Closing an energy window from both sides: the π electrons of maleic anhydride with its C4–H9 bond stretched to 1.65 Å

Maleic anhydride (C₄H₂O₃, SMILES O=C1C=CC(=O)O1, with its heavy atoms numbered from the left), with its C4–H9 bond stretched from 1.07 to 1.65 Å. Bond lengths in Å: O1–C2, C5–O6 1.19; C3–C4 1.33. We keep 8 electrons in 7 localized RHF/6-31G orbitals, and freeze the other 42. Filled in the mean field: 1 = p(O7), 2 = π(O1–C2), 3 = π(C5–O6), 4 = π(C3–C4). Empty: 5 = π*(C3–C4), 6 = π*(C5–O6), 7 = π*(O1–C2).

H = Σ h_pq E_pq + ½ Σ (pq|rs)(E_pq E_rs − δ_qr E_ps), where E_pq = a_p†a_q + b_p†b_q, and a and b annihilate up and down electrons. Our bounds are for this finite model, defined by these rounded integrals, with h_pq = h_qp, (pq|rs) = (qp|rs) = (rs|pq) and all others zero. Repulsion integrals under 12 were replaced by their mean field. All energies are in millihartree.
h11 = −2837, h22 = −2393, h33 = −2388, h44 = −2232, h55 = −1888, h66 = −2133, h77 = −2136, h12 = −63, h13 = −64, h14 = −55, h16 = 74, h17 = −74, h23 = 16, h24 = −67, h25 = 12, h26 = 21, h27 = 136, h34 = −64, h35 = −11, h36 = −137, h37 = −20, h46 = −75, h47 = 76, h56 = 72, h57 = 44, h67 = −20
(11|11) = 709, (11|22) = 261, (11|33) = 262, (11|44) = 228, (11|55) = 220, (11|66) = 333, (11|77) = 333, (22|22) = 582, (22|33) = 145, (22|44) = 211, (22|55) = 209, (22|66) = 168, (22|77) = 515, (33|33) = 580, (33|44) = 209, (33|55) = 211, (33|66) = 517, (33|77) = 169, (44|44) = 436, (44|55) = 456, (44|66) = 249, (44|77) = 252, (55|55) = 501, (55|66) = 249, (55|77) = 248, (66|66) = 544, (66|77) = 201, (77|77) = 544
(16|16) = 36, (17|17) = 36, (27|27) = 155, (36|36) = 156, (45|45) = 135, (46|46) = 15, (47|47) = 16
(11|16) = −98, (11|17) = 98, (11|27) = −52, (11|36) = 53, (11|46) = 20, (11|47) = −20, (11|67) = −29, (22|16) = −22, (22|17) = −47, (22|24) = 14, (22|25) = −38, (22|26) = 23, (22|27) = 96, (22|36) = 22, (22|37) = 22, (22|45) = 31, (22|47) = −42, (22|67) = 12, (33|16) = 47, (33|17) = 22, (33|26) = −22, (33|27) = −22, (33|34) = 13, (33|35) = 38, (33|36) = −95, (33|37) = −23, (33|45) = −31, (33|46) = 42, (33|67) = 12, (44|25) = 20, (44|27) = −41, (44|35) = −21, (44|36) = 41, (44|46) = −32, (44|47) = 32, (44|57) = 13, (55|14) = −13, (55|25) = 24, (55|27) = −38, (55|35) = −24, (55|36) = 38, (55|46) = −37, (55|47) = 38, (55|56) = 13, (55|57) = 14, (66|16) = 40, (66|17) = 31, (66|26) = −21, (66|27) = −29, (66|34) = 23, (66|35) = 28, (66|37) = −15, (66|45) = −38, (66|46) = 46, (77|16) = −31, (77|17) = −40, (77|24) = 25, (77|25) = −27, (77|26) = 15, (77|36) = 29, (77|37) = 21, (77|45) = 39, (77|47) = −47
(12|27) = −26, (13|36) = 26, (16|17) = −20, (24|27) = −16, (24|45) = 15, (25|27) = −15, (26|27) = 12, (27|57) = −16, (34|36) = 16, (34|45) = −15, (35|36) = −14, (36|37) = 12, (36|56) = 16, (45|56) = −26, (45|57) = 26

We want a narrow window on the energy E of the lowest singlet. Is the lower bound or the trial state more at fault? The variational 2-RDM (two-electron reduced density matrix) lower bound, or bootstrap, is a semidefinite program. Its unknowns are the one- and two-body moments (expectation values), and it minimizes ⟨H⟩ under conditions that the true state meets. The moments that it finds, the minimizer, need not be those of any state. They can be taken real, and averaged over spin rotations. We start with the sum rules ⟨N⟩ = 8, ⟨E_pq N⟩ = 8⟨E_pq⟩ and ⟨S²⟩ = 0, and with ⟨O†O⟩ ≥ 0 for every O that removes two electrons (the P condition), adds two (Q) or moves one (G). At each step we try further conditions, going on to larger ones, up to a limit, if none gains much. We shortlist them by their results, and from that list keep the cheapest that gains at least two thirds as much as the best. We then try some larger trial states, and take the smallest that would gain more than that condition did. As if full CI were out of reach, we allow at most 416 coefficients.

For orbital 1, say, α1 = a1†a1, β1 = b1†b1, α1′ = 1 − α1, n1 = E11, m1 = 2 − n1, and S1 is its spin. A configuration lists the number of electrons in each orbital. The upper bound comes from a cheap configuration-interaction (CI) trial state, here CI in the configurations 2222000, 2202020, 2022002, 2220200, 0222020 and 0222002, at −12202.439. Its main configurations, with their weights rounded down, are 2222000 92.6%, 2220200 2.6%, 2202020 2.3%, 2022002 2.2%, 0222020 0.04%, 0222002 0.04%. We start from the minimizer's likeliest configuration, and add others, now and later, in order of their gains in perturbation theory. Numbers are computed in floating point unless they are called proved. Proved bounds are rounded outwards. Unproved energies and gains can be off by 1 in their last digit, as we round them so that they add up. Working uses the printed numbers, an expectation value given without working uses the unrounded moments, and a 0 may be a small number rounded.

Step 1. P, Q and G give −12221.192, which leaves a gap of 18.753. We show a few of the moments, rounded, in units of 10⁻⁴. We mostly pick ones that differ a lot from the trial state's, or that a test below depends on.
moment | meaning | trial state | minimizer
m4 | holes in π(C3–C4) | 535 | 890
n5 | electrons in π*(C3–C4) | 535 | 942
n6 | electrons in π*(C5–O6) | 476 | 794
m3n5 | holes in π(C5–O6) times electrons in π*(C3–C4) | 0 | 306
m3n6 | holes in π(C5–O6) times electrons in π*(C5–O6) | 936 | 1407
E54² | a pair from π(C3–C4) to π*(C3–C4) | −3149 | −3892
E72² | a pair from π(O1–C2) to π*(O1–C2) | −2891 | −3463
Against the trial state, the minimizer changes the terms of H that move no electrons by +47.48. Among the others, it saves most on moving a pair from π(C3–C4) to π*(C3–C4) (−10.04), then a pair from π(O1–C2) to π*(O1–C2) (−8.86), then a pair from π(C5–O6) to π*(C5–O6) (−8.76).
With K = n5 + n6 + n7 electrons excited, ⟨K(K − 1)⟩/⟨K⟩ would be 1 for double excitations alone. It is 1.00 in the trial state and 1.48 in the minimizer, whose excitations come in larger bunches.

Erdahl's T1 condition is ⟨O†O + OO†⟩ ≥ 0 for any sum O of products of three annihilators. The three-body terms cancel. T2 is like T1, but for products of a creator followed by two annihilators. The negative eigenvalues of the whole T1 matrix, over spin orbitals, add up to −2204 in those units, with most weight on products of the orbitals 245 (7%), 356 (7%), 247 (6%) and 237 (6%). Those of T2 add up to −8813, led by 7†45 (3%), 6†27 (3%), 5†27 (3%) and 6†45 (2%).

To find the numbered tests, we scan thousands of simple inequalities at the minimizer, and pick a few that it breaks, favouring short ones with a large estimated gain.

(1) This tests the amplitude for moving an electron from π*(C3–C4) to π*(O1–C2) with the T1 operators u = a3a5a6, v = a3a6a7 and w = a4a5a6, writing (u,v) for ⟨u†v + vu†⟩.
(u,u) = ⟨α3α5α6 + α3′α5′α6′⟩ = ⟨½ m3 − ¼ m3n5 − ¼ m3n6 + ¼ n5n6 + ⅓ S3·S5 + ⅓ S3·S6 + ⅓ S5·S6⟩ = ½(761) − ¼(306) − ¼(1407) + ¼(289) + ⅓(−7) + ⅓(−11) + ⅓(−35) ≈ 6.8
(v,v) = ⟨α3α6α7 + α3′α6′α7′⟩ = ⟨½ m3 − ¼ m3n6 − ¼ m3n7 + ¼ n6n7 + ⅓ S3·S6 + ⅓ S3·S7 + ⅓ S6·S7⟩ = ½(761) − ¼(1407) − ¼(140) + ¼(181) + ⅓(−11) + ⅓(−2) + ⅓(−14) = 30
(w,w) = ⟨α4α5α6 + α4′α5′α6′⟩ = ⟨½ m4 − ¼ m4n5 − ¼ m4n6 + ¼ n5n6 + ⅓ S4·S5 + ⅓ S4·S6 + ⅓ S5·S6⟩ = ½(890) − ¼(1698) − ¼(279) + ¼(289) + ⅓(2) + ⅓(−3) + ⅓(−35) = 11
(u,v) = ⟨a7†a5α3′ − a7†a5α6⟩ = ⟨⅙ E75m3 − ⅙ E75n6 + ⅙ E73E35 + ⅙ E65E76⟩ = ⅙(46) − ⅙(85) + ⅙(−38) + ⅙(−108) ≈ −31
(u,w) = ⟨−a4†a3 + a4†a3α5 + a4†a3α6⟩ = ⟨−½ E43 + ⅙ E43n5 + ⅙ E43n6 − ⅙ E53E45 − ⅙ E63E46⟩ = −½(116) + ⅙(117) + ⅙(29) − ⅙(−67) − ⅙(−28) ≈ −17.8
(v,w) = ⟨−a3†a7†a5a4⟩ = ⟨−⅙ E34E75 + ⅙ E74E35⟩ = −⅙(7) + ⅙(−23) = −5
For O = 2u + v + w, (O,O) = 4(6.8) + 30 + 11 + 4(−31) + 4(−17.8) + 2(−5) = −137, which is impossible. The trial state gives 0.

Braces limit O to some orbitals. Three sets in braces give the orbitals for each of O's three factors. Doublet or quartet limits O to that spin. We can ask that a few orbitals have a positive reduced density matrix, with only the electron numbers and spins that the other orbitals can complete. Its higher moments are new unknowns, shared with any other condition on those orbitals.
A condition's cost is its number of Lagrange multipliers: one for an equation or inequality, and r(r + 1)/2 for each spin block with r rows, which makes 3724 for P, Q and G. Its least eigenvalue is that of its matrix at the current minimizer, in the moments' units, with a row for each distinct product of operators. Its gain is the rise in the bound when we add it and solve again. A density matrix has a row for each allowed state. Higher moments are chosen to make the least eigenvalue as large as possible, even where kept conditions share them.
To search for good orbitals for a type of condition, we estimate the gains of many choices, solve with up to three of the most promising, and list the best. Other candidates may just take the orbitals of a numbered test. In all we solve with 13 conditions, and list 5.
condition | cost | least eigenvalue | gain
T1 on {6}{3,4}{5,7} | 46 | −28 | 0.092
density matrix of {4,5,7} | 105 | −2.0 | 0.276
T1 on {2,4}{5,7}{4,5,7} | 115 | −34 | 0.311
quartet T2 on {2,5,6,7} | 300 | −57 | 0.542
T2 on {2,5,7} | 423 | −32 | 0.198
We keep quartet T2 on {2,5,6,7}, and the gap falls to 18.211.

We can also lower the upper bound. The trial state has 6 coefficients, one for each spin-adapted configuration, and we try some with more.
trial state | coefficients | fall in energy
the same CI with 2200220 and 2020202 added | 8 | 2.532
the same CI with 2200220, 2020202, 2002022 and 2022101 added | 10 | 4.889
CI with no singly occupied orbital (DOCI) | 35 | 4.245
CI with a fixed number of electrons in each group of orbitals (2 in {1}, 2 in {2,7}, 2 in {3,6}, 2 in {4,5}) | 37 | 4.267
We move to the same CI with 2200220 and 2020202 added, at −12204.971, and the gap falls to 15.679.

Step 2.
moment | meaning | trial state | minimizer
n5 | electrons in π*(C3–C4) | 631 | 922
n6 | electrons in π*(C5–O6) | 510 | 784
m2n7 | holes in π(O1–C2) times electrons in π*(O1–C2) | 966 | 1365
E75 | an electron from π*(C3–C4) to π*(O1–C2) | 0 | −236
E72² | a pair from π(O1–C2) to π*(O1–C2) | −3029 | −3457
⟨K(K − 1)⟩/⟨K⟩ is 1.48, against 1.07 in the trial state.

The negative eigenvalues of T1 add up to −1350, led by 245 (7%), 345 (7%), 356 (6%) and 456 (6%). Those of T2 add up to −6097, led by 7†45 (3%), 6†36 (3%), 6†45 (2%) and 4†45 (2%).

(2) This tests the amplitude for moving an electron from π*(C3–C4) to π*(O1–C2) with the T1 operators u = a2a4a5, v = a2a4a7 and w = a2a3a7.
(u,u) = ⟨α2α4α5 + α2′α4′α5′⟩ = ⟨½ n5 + ¼ m2m4 − ¼ m2n5 − ¼ m4n5 + ⅓ S2·S4 + ⅓ S2·S5 + ⅓ S4·S5⟩ = 17
(v,v) = ⟨α2α4α7 + α2′α4′α7′⟩ = ⟨½ n7 + ¼ m2m4 − ¼ m2n7 − ¼ m4n7 + ⅓ S2·S4 + ⅓ S2·S7 + ⅓ S4·S7⟩ = 19
(w,w) = ⟨α2α3α7 + α2′α3′α7′⟩ = ⟨½ n7 + ¼ m2m3 − ¼ m2n7 − ¼ m3n7 + ⅓ S2·S3 + ⅓ S2·S7 + ⅓ S3·S7⟩ = 19
(u,v) = ⟨a7†a5 − a7†a5α2′ − a7†a5α4′⟩ = ⟨½ E75 − ⅙ E75m2 − ⅙ E75m4 − ⅙ E72E25 − ⅙ E74E45⟩ = −25
(u,w) = ⟨a3†a7†a5a4⟩ = ⟨⅙ E34E75 − ⅙ E74E35⟩ = 8
(v,w) = ⟨−a4†a3α2′ + a4†a3α7⟩ = ⟨−⅙ E43m2 + ⅙ E43n7 − ⅙ E42E23 − ⅙ E73E47⟩ = 11
For O = 2u + 2v − w, (O,O) = 4(17) + 4(19) + 19 + 8(−25) − 4(8) − 4(11) = −113, which is impossible. The trial state gives 20.4. Mixing in 113/133.4 ≈ 85% of the trial state would repair it, so alone it can close at most that much of the gap.

We solve with 12 conditions, and list 6.
condition | cost | least eigenvalue | gain
(2) alone | 1 | – | 0.022
density matrix of {4,5,6} | 105 | −1.3 | 0.145
T1 on {2,4}{5,7}{4,5,7} | 115 | −18 | 0.127
density matrices of {2,4,7} and {3,5,6} | 210 | −1.8 | 0.154
T2 on {3,5,6} | 423 | −15 | 0.049
T1 on {1,3,4,5,6} | 875 | −30 | 0.627
We keep T1 on {1,3,4,5,6}, and the gap falls to 15.052.

trial state | coefficients | fall in energy
the same CI with 2002022, 2022101, 2202110 and 2122001 added | 12 | 4.355
the same CI with 2002022, 2022101, 2202110, 2122001, 2212010, 2220110, 2202011 and 2022011 added | 16 | 7.179
multireference CISD (up to two electrons moved from 2222000, 2220200 or 2202020) | 202 | 11.777
CISDT (up to three electrons moved from 2222000) | 255 | 7.068
We move to the same CI with 2002022, 2022101, 2202110 and 2122001 added, at −12209.326, and the gap falls to 10.697.

Step 3.
moment | meaning | trial state | minimizer
m4 | holes in π(C3–C4) | 621 | 874
n5 | electrons in π*(C3–C4) | 641 | 908
m4n5 | holes in π(C3–C4) times electrons in π*(C3–C4) | 1242 | 1670
E42 | an electron from π(O1–C2) to π(C3–C4) | 0 | 123
E54² | a pair from π(C3–C4) to π*(C3–C4) | −3459 | −3855
Against the trial state, the minimizer changes the terms of H that move no electrons by +28.91. Among the others, it saves most on moving a pair from π(C3–C4) to π*(C3–C4) (−5.34), then a pair from π(C5–O6) to π*(C5–O6) (−3.49), then an electron from π*(C3–C4) to π*(C5–O6) (−3.44).
⟨K(K − 1)⟩/⟨K⟩ is 1.37, against 1.09 in the trial state.

The negative eigenvalues of T1 add up to −934, led by 457 (9%), 247 (7%), 136 (6%) and 245 (6%). Those of T2 add up to −4166, led by 7†36 (3%), 7†27 (3%), 2†45 (3%) and 7†45 (3%).

(3) This tests the amplitude for moving an electron from π(O1–C2) to π(C3–C4) with the T1 operators u = a2a5a7, v = a4a5a7 and w = a2a5a6.
(u,u) = ⟨α2α5α7 + α2′α5′α7′⟩ = ⟨½ m2 − ¼ m2n5 − ¼ m2n7 + ¼ n5n7 + ⅓ S2·S5 + ⅓ S2·S7 + ⅓ S5·S7⟩ = 13
(v,v) = ⟨α4α5α7 + α4′α5′α7′⟩ = ⟨½ m4 − ¼ m4n5 − ¼ m4n7 + ¼ n5n7 + ⅓ S4·S5 + ⅓ S4·S7 + ⅓ S5·S7⟩ = 11
(w,w) = ⟨α2α5α6 + α2′α5′α6′⟩ = ⟨½ m2 − ¼ m2n5 − ¼ m2n6 + ¼ n5n6 + ⅓ S2·S5 + ⅓ S2·S6 + ⅓ S5·S6⟩ = 306
(u,v) = ⟨−a4†a2 + a4†a2α5 + a4†a2α7⟩ = ⟨−½ E42 + ⅙ E42n5 + ⅙ E42n7 − ⅙ E52E45 − ⅙ E72E47⟩ = −17
(u,w) = ⟨−a7†a6α2′ + a7†a6α5⟩ = ⟨−⅙ E76m2 + ⅙ E76n5 − ⅙ E72E26 − ⅙ E56E75⟩ = −45
(v,w) = ⟨a4†a7†a6a2⟩ = ⟨⅙ E42E76 − ⅙ E72E46⟩ = 10
For O = 8u + 7v + w, (O,O) = 64(13) + 49(11) + 306 + 112(−17) + 16(−45) + 14(10) = −807, which is impossible. The trial state gives 289. So alone it can close at most 807/1096 ≈ 74% of the gap.

T2′ extends T2 by letting each of its two squares add its own single annihilators, on any of the same orbitals, to O.
We solve with 24 conditions, and list 9. From a long list like this one we also drop some at random, but never the best of all.
condition | cost | least eigenvalue | gain
(3) alone | 1 | – | 0.014
T1 on {5}{2,4}{6,7} | 46 | −8.4 | 0.017
density matrices of {2,4,7} and {3,5,6} | 210 | −1.4 | 0.089
T1 on {1,2,4,7} | 220 | −18 | 0.283
quartet T2 on {2,4,5,7} | 300 | −19 | 0.203
T2 on {2,4,7} | 423 | −14 | 0.046
T1 on {1,2,4,5,6,7} | 2695 | −28 | 0.990
T2′ on {2,4,5,7} | 2928 | −29 | 0.319
T2 on {2,4,5,6,7}†{2,4,7}{2,5,7} | 2950 | −22 | 0.304
We keep T1 on {1,2,4,5,6,7}, and the gap falls to 9.707.

trial state | coefficients | fall in energy
the same CI with 2022011, 2212010, 2202011 and 2220110 added | 16 | 2.824
multireference CISD (up to two electrons moved from 2222000 or 2220200) | 148 | 5.775
multireference CISD (up to two electrons moved from 2222000, 2220200 or 2022002) | 202 | 7.436
CI with at most two singly occupied orbitals | 245 | 7.524
We move to the same CI with 2022011, 2212010, 2202011 and 2220110 added, at −12212.150, and the gap falls to 6.883.

Step 4.
moment | meaning | trial state | minimizer
m4 | holes in π(C3–C4) | 661 | 856
n5 | electrons in π*(C3–C4) | 677 | 884
m4n5 | holes in π(C3–C4) times electrons in π*(C3–C4) | 1308 | 1637
E75 | an electron from π*(C3–C4) to π*(O1–C2) | −87 | −226
E54² | a pair from π(C3–C4) to π*(C3–C4) | −3522 | −3830
⟨K(K − 1)⟩/⟨K⟩ is 1.27, against 1.08 in the trial state.

The negative eigenvalues of T1 add up to −470, led by 136 (11%), 345 (7%), 457 (6%) and 356 (6%). Those of T2 add up to −2449, led by 7†36 (4%), 6†36 (3%), 3†37 (3%) and 3†27 (3%).

We solve with 15 conditions, and list 8.
condition | cost | least eigenvalue | gain
quartet T2 on {3,5,6,7} | 300 | −13 | 0.042
density matrix of {3,5,6,7} | 902 | −0.57 | 0.158
T2 on {3,5,6,7} | 2380 | −16 | 0.042
T1 on {1,3,4,5,6,7} | 2695 | −13 | 0.350
T2′ on {2,4,5,7} | 2928 | −0.08 | 0.000
T1 on {2,3,6}{2,5,6,7}{1,3,4,5,6,7} | 3487 | −20 | 0.226
quartet T2 on {1,2,3,4,5,6,7}†{2,4,5,6,7}{3,4,5,6,7} | 5565 | −28 | 0.452
all of T1 | 6958 | −24 | 0.836
The last addition has cut the gain of T2′ on {2,4,5,7} from 0.319 to 0.000. We keep all of T1, and the gap falls to 6.047.

trial state | coefficients | fall in energy
the same CI with 0222011 and 1221200 added | 18 | 0.921
the same CI with 0222011, 1221200, 2220101 and 1212020 added | 20 | 1.646
the same CI with 0222011, 1221200, 2220101, 1212020, 1122002, 2221010, 2221001 and 2220020 added | 24 | 2.528
multireference CISD (up to two electrons moved from 2222000 or 2220200) | 148 | 2.951
We move to the same CI with 0222011 and 1221200 added, at −12213.071, and the gap falls to 5.126.

We stop here, at our limit of four steps.

These four additions cost 10828. Leaving out each addition in turn would lose 0.000, 0.000, 0.000 and 0.836. So T1 on {1,2,4,5,6,7}, for one, could now be dropped. For comparison, with the last trial state, P, Q and G would leave 4.268 with all of T2′ at a cost of 74781.

For the conditions that we kept, the Lagrange multipliers write H as a constant plus terms with nonnegative expectation values (a sum-of-squares certificate, too long to print). Rounding them and the trial state, checking in exact arithmetic and rounding the result outwards proves −12218.197 ≤ E ≤ −12213.070.
Evaluating the certificate in the trial state shows where the remaining gap is, rounded so as to add up: 0.321 in P, 0.575 in Q, 1.542 in G and 2.688 in all of T1. The other conditions have under 0.001 each. Full CI, which is affordable here, gives −12217.225, so 4.154 of the gap is the trial state's own error.